Sturmian bounds for LiH₁₄¹⁶⁺ as a centred octahedron with a larger concentric cube

Nucleus 1 (charge 3) is at the origin; nuclei 2–7 (charge 1) are 1.2 from the origin along ±x, ±y and ±z; nuclei 8–15 (charge 1) are 1.8 from the origin along (±1,±1,±1). They are held fixed. An electron in ℝ³, at distances r₁, …, r₁₅ from them, has H = −½Δ − 3/r₁ − 1/r₂ − … − 1/r₁₅ in atomic units. We enclose its ground energy E.

Bounds are rounded outwards (lower ones down, upper ones up), and the ratios Mv/v up for E's lower bound and down for its upper one. Gaps and percentages of −E come from the printed bounds.

The point group Oh makes the sites within {2–7} and {8–15} equivalent. The table gives the distances Rᵢⱼ, the potential of the other charges Zⱼ, and ⟨H⟩ (rounded up) in each nucleus's own 1s orbital. Distances, overlaps and matrices are shown rounded, but used unrounded.
site | to 1 | to 2–7 | to 8–15 | Σ Zⱼ/Rᵢⱼ | 1s energy
1 | – | 1.2 (×6) | 1.8 (×8) | 9.44 | −13.9
2 | 1.2 | 1.70 (×4), 2.4 | 1.48 (×4), 2.68 (×4) | 9.47 | −8.87
8 | 1.8 | 1.48 (×3), 2.68 (×3) | 2.08 (×3), 2.94 (×3), 3.6 | 7.56 | −7.56
Site 1 gives E ≤ −13.9, and merging all 17 units of charge gives E ≥ −144.5.

In the inner product of −½Δ + k²/2, k/rᵢ = Σₙ Pᵢₙ/n, where Pᵢₙ projects on the n² Sturmians of shell n about site i (hydrogen orbitals, all with exponent k). So H ≥ −k²/2 exactly when K = Σ ZᵢPᵢₙ/n is at most k (Birman–Schwinger). Past shell N, replacing 1/n by 1/(N+1) raises K and gives a lower bound on E, while replacing it by 0 gives an upper bound. As Σₙ Pᵢₙ = 1, either leaves a finite matrix.

For N = 1, K ≤ 8.5 + ½Σ ZᵢPᵢ₁, and that sum's nonzero eigenvalues are those of Mᵢⱼ = S(Rᵢⱼ)Zⱼ, with the overlap S(R) = (1+kR)e^(−kR). For a positive v, the top one lies between the least and greatest (Mv)ᵢ/vᵢ (Collatz–Wielandt). At k = 10.1, S(1.2) = 7.1×10⁻⁵ and the rest are under 0.0005. With v = 1 the greatest ratio is 3.001. So K ≤ 8.5 + 3.001/2 ≤ 10.1, and E ≥ −51.005.
For the upper bound, K ≥ Σ ZᵢPᵢ₁. At k = 3.1, S(1.2) = 0.114, S(1.48) = 0.057, S(1.70) = 0.032, S(1.8) = 0.025, S(2.08) = 0.012, S(2.4) = 0.0050, S(2.68) = 0.0023, S(2.94) = 0.0011 and the rest are under 0.0005. Here are M, with its columns summed over equivalent sites, and a v:
M | 1 | 2–7 | 8–15 | v | Mv/v
1 | 3 | 0.686 | 0.199 | 6 | 3.114
2 | 0.343 | 1.135 | 0.238 | 1 | 3.193
8 | 0.074 | 0.178 | 1.039 | 0 | –
So K reaches 3.114 ≥ 3.1, and E ≤ −4.805.

More shells, with k tuned, give these bounds in interval arithmetic. Only functions invariant under Oh are needed, as the ground state is positive.
N | functions | tail 17/(N+1) | lower | upper | gap/(−E) | time
1 | 3 | 17/2 | −50.1 | −4.8 | 326% | 40 ms
2 | 8 | 17/3 | −29.4 | −6.2 | 167% | 40 ms
3 | 15 | 17/4 | −21.2 | −8.2 | 93% | 40 ms
4 | 25 | 17/5 | −17.3 | −10.0 | 52% | 30 ms
6 | 59 | 17/7 | −14.7 | −12.7 | 14% | 50 ms
8 | 114 | 17/9 | −14.19 | −13.58 | 4.4% | 90 ms
12 | 306 | 17/13 | −14.01 | −13.82 | 1.4% | 0.3 s
16 | 643 | 1 | −13.966 | −13.887 | 0.57% | 0.9 s
20 | 1164 | 17/21 | −13.952 | −13.908 | 0.32% | 3.4 s
From N = 12 to 20 the gap falls like N^−2.9. The upper bound passes site 1's −13.9 by N = 20. An uncertified Ritz calculation in 459 Gaussians gives −13.934.

A cut only misprices the weight beyond it. Here, uncertified, are the N = 20 trial state's weights ⟨Pᵢₙ⟩ in percent, the Gaussians' ⟨1/rᵢ⟩ = −∂E/∂Zᵢ, and the same derivative of the N = 2 lower bound.
site | n=1 | 2 | 3 | 4 | 5 | 6 | 7 | 8 | n>8 | ⟨1/rᵢ⟩ | at N=2
1 | 72.8 | 23.3 | 3.5 | 0.4 | <0.1 | <0.1 | <0.1 | <0.1 | <0.1 | 3.02 | 7.67
2 | 0.5 | 3.8 | 15.8 | 32.2 | 27.9 | 9.1 | 3.2 | 1.8 | 5.7 | 0.833 | 2.56
8 | <0.1 | 0.2 | 1.3 | 6.6 | 18.6 | 28.2 | 21.0 | 8.3 | 15.8 | 0.555 | 2.56
So ⟨−½Δ⟩ ≈ −13.93 + 3×3.02 + 6×0.833 + 8×0.555 ≈ 4.6. Cutting only some sites from 16 shells to 2 drops the lower bound from −13.97 to −21.38 for {8–15} (53% of −E), −17.31 for {2–7} (24%) and −13.98 for {1} (0.072%).

Changing the charge of {8–15}, at N = 16:
charge | E
0.25 | [−10.620, −10.574]
0.5 | [−11.736, −11.677]
0.75 | [−12.851, −12.782]
1 | [−13.966, −13.887]
1.25 | [−15.081, −14.993]
1.5 | [−16.195, −16.099]
E is concave in it, with slope −8⟨1/r₈⟩. So the chords from 1 to 0.25 and 1.5 prove 0.54 ≤ ⟨1/r₈⟩ ≤ 0.577.